Proving Temple's hypothesis for ¹A₁, ³B₂ and ¹B₂ in Be₂Li⁹⁺ (isosceles triangle with apex angle 120°, R = 0.8 bohr)

Two electrons move in the continuum around fixed nuclei: Be(1) and Be(2) are each a distance R from Li, at an angle of 120°, where R = 0.8. In atomic units Ĥ = h₁ + h₂ + 1/r₁₂, with h = −∇²/2 − 4/r_Be(1) − 3/r_Li − 4/r_Be(2). Energies omit the nuclear repulsion, 2·12/0.8 + 16/1.3856 ≈ 41.547. The point group is C2v, with Be(1) at (0, 0.69, −0.11), Li at (0, 0, 0.29) and Be(2) at (0, −0.69, −0.11). In each of the sectors ¹A₁ (totally symmetric), ³B₂ (transforming like y) and ¹B₂, the levels are E₀ ≤ E₁ ≤ …, with each multiplet counted once. How much repulsion must a bound on E₁ keep for Temple's inequality to bound E₀?

Bounds are rounded outwards (lower ones and ρ down, upper ones up). Gaps and widths come from the printed numbers, and the gaps are rounded up.

For a normalized ψ of K symmetrized correlated Gaussians, λ = ⟨Ĥ⟩ is an upper bound and r = (Ĥ − λ)ψ is the residual. If λ < ρ ≤ E₁, then (Ĥ − E₀)(Ĥ − ρ) ≥ 0, which gives Temple's E₀ ≥ λ − ‖r‖²/(ρ − λ). Even with half its kinetic energy, h is certified to stay above −26. So with T the electrons' kinetic energy and any s > 0, Ĥ + c ≥ (T + s)/2 for c = 52 + s/2. Dividing the product by Ĥ + c discounts the residual's short wavelengths, and gives the weighted bound E₀ ≥ λ − μ(ρ + c)/(ρ − λ) for a certified μ ≥ 2⟨r|(T + s)⁻¹|r⟩. Both norms are rounded up far enough to cover the rounding of λ.

The states of h below −2.96 are counted by the eigenvalues above 1 of its Birman–Schwinger kernel. Expanding that in 1950 Sturmians, with a bound on the rest, shows that eigenvalue number 29 is at most 0.985, so there are only 28: 12×a₁ + 7×b₂ + 6×b₁ + 3×a₂. Gaussian orbitals |i⟩ approximate those, and 3×b₁ + 3×b₂ + 5×a₁ + a₂ more, marked °, allow for correlation. Bounds on their residuals prove h ≥ Σ eᵢ|i⟩⟨i| − 2.96(1 − P), where P projects on all 40. These are the main ones used below, with their radius about the centre of charge, their mean inverse distance from each kind of centre (which shows where they sit) and their e:

orbital | √⟨r²⟩ | ⟨1/r_Be(1)⟩ | ⟨1/r_Li⟩ | e
1a₁ | 0.639 | 1.94 | 2.18 | −15.980
1b₂ | 0.775 | 2.47 | 1.31 | −14.489
2a₁ | 0.719 | 1.79 | 2.69 | −11.690
3a₁ | 0.91 | 1.22 | 1.25 | −8.230
2b₂ | 1.1 | 1.11 | 1.19 | −6.677
3b₂ | 1.5 | 0.94 | 0.80 | −5.850
4b₂ | 1.4 | 1.03 | 0.90 | −4.592
8b₂° | 1.2 | 1.89 | 1.27 | −2.555
10b₂° | 1.6 | 1.74 | 0.98 | −0.911

Without repulsion a configuration has its bare energy, the sum of its e. A state with an electron outside P is only known to lie above −15.980 − 2.96 = −18.940, a ceiling on every bound from these orbitals. Bazley's projection restores part of the repulsion: by Cauchy–Schwarz, 1/r₁₂ is at least the operator that is (Q r₁₂ Q)⁻¹ on a set Q of configurations and 0 elsewhere, so that replacement lowers every level. A bound is set either by an eigenvalue of the matrix inside Q or by something left outside. Q starts from the lowest two configurations. Each later step adds the lowest one outside if that holds the bound down, and otherwise the one that gains most at that step. The first few give a certificate: with their bare energies D on a diagonal and a rounded matrix M ≥ Q r₁₂ Q, completing squares in D + M⁻¹ − x leaves as many negative ones as there are eigenvalues below x. That is done with the exact M⁻¹ and shown rounded, without terms under 0.0005, and rounding M and x can leave it a little below the table's row for the same configurations. The conclusions use each table's last row, and not these short certificates. Each table also shows how far below λ the two bounds on E₀ fall with that ρ, rounded up.

¹A₁ has 17·18/2 (a₁⊗a₁) + 10·11/2 (b₂⊗b₂) + 9·10/2 (b₁⊗b₁) + 4·5/2 (a₂⊗a₂) = 263 configurations. With K = 256 (64 s), λ = −30.426606, ‖r‖² = 1.35, s = 10, c = 57 and μ = 1.36×10⁻⁵.

added to Q | its bare energy | ρ set by | ρ | ρ − λ | Temple gap | weighted gap
nothing |  | (1b₂)² | −28.978 | 1.448606 | 0.932 | 0.000264
(1a₁)² | −15.980 − 15.980 = −31.960 | (1b₂)² | −28.978 | 1.448606 | 0.932 | 0.000264
(1b₂)² | −14.489 − 14.489 = −28.978 | Q's matrix | −27.751 | 2.675606 | 0.505 | 0.000149
(2a₁)² | −11.690 − 11.690 = −23.380 | Q's matrix | −27.690 | 2.736606 | 0.494 | 0.000146
1b₂ 3b₂ | −14.489 − 5.850 = −20.339 | 1a₁ 2a₁ | −27.670 | 2.756606 | 0.490 | 0.000145
1a₁ 2a₁ | −15.980 − 11.690 = −27.670 | Q's matrix | −27.669 | 2.757606 | 0.490 | 0.000145
1b₂ 10b₂° | −14.489 − 0.911 = −15.400 | Q's matrix | −27.658 | 2.768606 | 0.488 | 0.000145
all 263 |  | Q's matrix | −27.528 | 2.898606 | 0.466 | 0.000139

Dropping the repulsion already gives ρ > λ. For the first three, with x = −27.693:

rows of M | rows of M⁻¹, to four decimals | diagonal of D + M⁻¹ − x
0.817  −0.283  −0.084 | 1.4036  0.4542  0.2162 | −2.8634
−0.283  0.954  −0.167 | 0.4542  1.2306  0.2719 | −0.0544
−0.084  −0.167  0.896 | 0.2162  0.2719  1.1870 | 5.5000

The quadratic form is about 5.500(v₃ + 0.039v₁ + 0.049v₂)² − 2.872(v₁ − 0.154v₂)² + 0.0006v₂². Outside Q nothing is below 1a₁ 2a₁ at −27.670, so E₁ ≥ −27.693, against the table's −27.690.

³B₂ has 17·10 (a₁⊗b₂) + 9·4 (b₁⊗a₂) = 206 configurations. With K = 256 (70 s), λ = −29.4945394, ‖r‖² = 1.04, s = 10, c = 57 and μ = 5.62×10⁻⁶.

added to Q | its bare energy | ρ set by | ρ | ρ − λ | Temple gap | weighted gap
nothing |  | 1b₂ 2a₁ | −26.179 | 3.3155394 | 0.314 | 0.0000523
1a₁ 1b₂ | −15.980 − 14.489 = −30.469 | 1b₂ 2a₁ | −26.179 | 3.3155394 | 0.314 | 0.0000523
1b₂ 2a₁ | −14.489 − 11.690 = −26.179 | Q's matrix | −25.249 | 4.2455394 | 0.245 | 0.0000421
2a₁ 3b₂ | −11.690 − 5.850 = −17.540 | Q's matrix | −25.232 | 4.2625394 | 0.244 | 0.0000419
2a₁ 2b₂ | −11.690 − 6.677 = −18.367 | Q's matrix | −25.222 | 4.2725394 | 0.244 | 0.0000419
2a₁ 4b₂ | −11.690 − 4.592 = −16.282 | Q's matrix | −25.215 | 4.2795394 | 0.244 | 0.0000418
2a₁ 8b₂° | −11.690 − 2.555 = −14.245 | Q's matrix | −25.208 | 4.2865394 | 0.243 | 0.0000417
all 206 |  | Q's matrix | −25.151 | 4.3435394 | 0.240 | 0.0000413

Dropping the repulsion already gives ρ > λ. For the first three, with x = −25.234:

rows of M | rows of M⁻¹, to four decimals | diagonal of D + M⁻¹ − x
1.191  −0.246  −0.016 | 0.8804  0.1954  0.0305 | −4.3546
−0.246  1.136  −0.176 | 0.1954  0.9390  0.1058 | −0.0060
−0.016  −0.176  1.591 | 0.0305  0.1058  0.6405 | 8.3345

The quadratic form is about 8.335(v₃ + 0.004v₁ + 0.013v₂)² − 4.355(v₁ − 0.045v₂)² + 0.0014v₂². Outside Q nothing is below 1b₂ 3a₁ at −22.719, so E₁ ≥ −25.234, against the table's −25.232.

¹B₂ has 17·10 (a₁⊗b₂) + 9·4 (b₁⊗a₂) = 206 configurations. With K = 256 (71 s), λ = −28.416604, ‖r‖² = 1.10, s = 10, c = 57 and μ = 1.24×10⁻⁵.

added to Q | its bare energy | ρ set by | ρ | ρ − λ | Temple gap | weighted gap
nothing |  | 1b₂ 2a₁ | −26.179 | 2.237604 | 0.492 | 0.000171
1a₁ 1b₂ | −15.980 − 14.489 = −30.469 | 1b₂ 2a₁ | −26.179 | 2.237604 | 0.492 | 0.000171
1b₂ 2a₁ | −14.489 − 11.690 = −26.179 | Q's matrix | −24.805 | 3.611604 | 0.305 | 0.000111
1a₁ 2b₂ | −15.980 − 6.677 = −22.657 | Q's matrix | −24.781 | 3.635604 | 0.303 | 0.000110
1a₁ 4b₂ | −15.980 − 4.592 = −20.572 | Q's matrix | −24.768 | 3.648604 | 0.302 | 0.000110
1a₁ 8b₂° | −15.980 − 2.555 = −18.535 | Q's matrix | −24.749 | 3.667604 | 0.300 | 0.000110
1b₂ 3a₁ | −14.489 − 8.230 = −22.719 | Q's matrix | −24.733 | 3.683604 | 0.299 | 0.000109
all 206 |  | Q's matrix | −24.567 | 3.849604 | 0.286 | 0.000105

Dropping the repulsion already gives ρ > λ. For the first three, with x = −24.786:

rows of M | rows of M⁻¹, to four decimals | diagonal of D + M⁻¹ − x
0.626  −0.180  0.031 | 1.7077  0.3844  0.0057 | −3.9753
−0.180  0.802  −0.155 | 0.3844  1.3665  0.1728 | −0.0265
0.031  −0.155  1.157 | 0.0057  0.1728  0.8873 | 3.0163

The quadratic form is about −3.975(v₁ − 0.097v₂ − 0.001v₃)² + 3.016(v₃ + 0.057v₂)² + 0.0008v₂². Outside Q nothing is below 1b₂ 3a₁ at −22.719, so E₁ ≥ −24.786, against the table's −24.781.

Below, E₀ is enclosed by λ and the smallest gap. Separate Ritz calculations bound E₁ from above. The width of E₀'s enclosure is given relative to the ionization energy (the ion's ground energy, from a separate trial function, less this level's upper bound: −15.961 + 30.426 = 14.465 for ¹A₁, −15.961 + 29.494 = 13.533 for ³B₂, −15.961 + 28.416 = 12.455 for ¹B₂).

sector | leading configurations of E₀ → E₁ (uncertified) | E₀ | width | E₁ | E₁ − E₀
¹A₁ | (1a₁)² (95%) → (1b₂)² (84%) | [−30.426745, −30.426606] | 0.00096% | [−27.528, −27.379] | [2.898, 3.048]
³B₂ | 1a₁ 1b₂ (over 99%) → 1b₂ 2a₁ (over 99%) | [−29.4945807, −29.4945394] | 0.00031% | [−25.151, −25.079] | [4.343, 4.416]
¹B₂ | 1a₁ 1b₂ (97%) → 1b₂ 2a₁ (95%) | [−28.416709, −28.416604] | 0.00084% | [−24.567, −24.351] | [3.849, 4.066]

The lowest triplet is ³B₂, as the same methods give ³A₁ ≥ −26.520, ³B₁ ≥ −23.374 and ³A₂ ≥ −21.948.